The 4pσ level of NeLi¹²⁺ at R = 0.5 bohr

An electron in ℝ³ has H = −½Δ − 10/r_A − 3/r_B in atomic units, with A and B fixed 0.5 apart. In ξ = (r_A+r_B)/0.5 and η = (r_B−r_A)/0.5, 4pσ has axial angular momentum m = 0, 2 nodes in ξ and one node in η. We enclose the 4pσ eigenvalue E.

Bounds are rounded outwards (lower ones down, upper ones up). Gaps and percentages come from the printed numbers, unless stated otherwise.

At R = 0 the level is the 4p state of charge 13, at −169/32. 3sσ and 4pσ never cross, so at large R they end at −50/9 (n = 3 on A) and −25/8 (n = 4 on A), 4pσ with parabolic numbers n₁ = 2, n₂ = 1.

With E = −8p², 2r_Ar_B(H−E) splits into
X = −∂(ξ²−1)∂ + p²(ξ²−1) − 6.5ξ on ξ > 1 and Y = −∂(1−η²)∂ + p²(1−η²) − 3.5η on |η| < 1.
Let α be X's third eigenvalue, and β Y's second. Both grow with p, and they cancel at the p of 4pσ. So any p and λ with α ≥ λ ≥ −β prove E ≥ −8p², and the reverse inequalities prove the reverse.

For a lower bound take p = 0.815 and λ = −2.95, and put ν = 6.5/2p = 650/163 and x = 1.63(ξ−1). Expand in Laguerre functions, f = e^(−x/2) Σ cₖLₖ(x). X is the diagonal 3.26(k+1/2) − ν(ν−1) − 6.5, plus D†D with D = x d/dx + x/2 − 487/163. D†D is a sum of squares that link neighbouring k. Dropping the squares that reach k ≥ 5 can only lower X + 2.95. It leaves a diagonal tail ≥ 2.46 and this form, exact in the proof and rounded here:
−13.83c₀² − 10.57c₁² − 7.314c₂² − 4.054c₃² − 0.7943c₄² + (2.988c₀ + c₁)² + (1.988c₁ + 2c₂)² + (0.9877c₂ + 3c₃)² + (−0.01227c₃ + 4c₄)².
Gaussian elimination, here and below on the exact form, gives the pivots −4.91 (c₀), −3.80 (c₁), 1.82 (c₂), 0.110 (c₃), 15.2 (c₄). Each negative one counts an eigenvalue under λ, and with 2 negative pivots, α ≥ −2.95.

On series Σ (2l+1)uₗPₗ(η) of Legendre polynomials, Y − 2.95 has the form Σ [(2l+1)(l²+l−6.45)uₗ² + 3.5(l+1)(uₗ−uₗ₊₁)² + 0.664225(l+1)(l+2)(uₗ−uₗ₊₂)²/(2l+3)]. Dropping the squares that reach l ≥ 5 leaves a tail ≥ 23.55 and this symmetric 5×5 band matrix:
l | diagonal | to l+1 | to l+2 | pivot
0 | −2.507 | −3.5 | −0.4428 | −2.51
1 | −2.053 | −7 | −0.7971 | 2.83
2 | 16.83 | −10.5 | −1.139 | 2.53
3 | 64.15 | −14 | – | 4.25
4 | 137.1 | – | – | 47.0
With one negative pivot, β ≥ 2.95 and E ≥ −8(0.815)² ≥ −5.314.

For an upper bound keep every square, but set the coefficients with k ≥ 5 or l ≥ 5 to zero, which can only raise α and β. At p = 0.81, λ = −3 and ν = 325/81, X + 3 gives
−13.97c₀² − 10.73c₁² − 7.487c₂² − 4.247c₃² − 1.007c₄² + (3.012c₀ + c₁)² + (2.012c₁ + 2c₂)² + (1.012c₂ + 3c₃)² + (0.01235c₃ + 4c₄)² + (−0.9877c₄)²,
with pivots −4.89 (c₀), −3.82 (c₁), 1.78 (c₂), −0.440 (c₃), 16.0 (c₄), so α < −3. Y − 3 gives Σ [(2l+1)(l²+l−6.5)uₗ² + 3.5(l+1)(uₗ−uₗ₊₁)² + 0.6561(l+1)(l+2)(uₗ−uₗ₊₂)²/(2l+3)]:
l | diagonal | to l+1 | to l+2 | pivot
0 | −2.563 | −3.5 | −0.4374 | −2.56
1 | −2.213 | −7 | −0.7873 | 2.57
2 | 16.56 | −10.5 | −1.125 | 0.671
3 | 65.25 | −14 | – | −166
4 | 155.9 | – | – | 161
With 2 negative pivots, β < 3 and E < −5.248.

Keeping N Laguerre and L Legendre terms, and tuning p, gives these bounds on E. The spreads are the distances between the two bounds on α, and on β, at the true p.
N | L | α spread | β spread | lower | upper | gap/(−E) | time
0 | 0 | – | – | −12.2 | none | – | 6 ms
4 | 3 | 0.8 | 0.6 | −5.66 | −5.26 | 7.5% | 9 ms
5 | 5 | 6×10⁻⁷ | 0.002 | −5.3055 | −5.3043 | 0.023% | 6 ms
5 | 7 | 6×10⁻⁷ | 4×10⁻⁷ | −5.30435728 | −5.30435672 | 1.1×10⁻⁵% | 7 ms
6 | 9 | 8×10⁻⁸ | 1×10⁻¹¹ | −5.304357031 | −5.304356989 | 7.9×10⁻⁷% | 7 ms
The first row, with no squares, solves 10p + 3.25/p − 10.5625/p² = 8. With long cuts but one whole group of squares omitted, the bound is −8.38 without D†D (58% too low), −7.90 without 3.5(1−η) (49% too low) and −5.53 without p²(1−η²) (4.3% too low).

Uncertified, the eigenfunctions of X and Y for 4pσ have ⟨ξ⟩ = 3.008, ⟨ξ²⟩ = 15.66, ⟨η⟩ = −0.162 and ⟨η²⟩ = 0.392. So ⟨1/r_A⟩ = 4(3.008 − 0.162)/(15.66 − 0.392) = 0.746, ⟨1/r_B⟩ = 4(3.008 + 0.162)/(15.66 − 0.392) = 0.830. Their unrounded values give ⟨−½Δ⟩ = 4.64 and, by the virial theorem, dE/dR = 1.3.

Going through the united atom's n = 4 shell, cuts that reach a gap of 0.01% before rounding give:
level | ξ, η nodes | p | N | L | E
4sσ | 3, 0 | 0.75 | 7 | 5 | [−4.5563, −4.5560]
4pσ | 2, 1 | 0.81 | 5 | 6 | [−5.3044, −5.3043]
4pπ | 2, 0 | 0.78 | 5 | 5 | [−4.8095, −4.8091]
4dσ | 1, 2 | 0.85 | 4 | 7 | [−5.7848, −5.7844]
4dπ | 1, 1 | 0.82 | 5 | 5 | [−5.3211, −5.3206]
4dδ | 1, 0 | 0.79 | 4 | 4 | [−5.0218, −5.0215]
4fσ | 0, 3 | 0.82 | 4 | 7 | [−5.4207, −5.4205]
4fπ | 0, 2 | 0.82 | 4 | 6 | [−5.3744, −5.3742]
4fδ | 0, 1 | 0.81 | 3 | 5 | [−5.2701, −5.2700]
4fφ | 0, 0 | 0.80 | 3 | 4 | [−5.1440, −5.1437]
This proves 4dσ < 4fσ < 4fπ < 4dπ < 4pσ < 4fδ < 4fφ < 4dδ < 4pπ < 4sσ.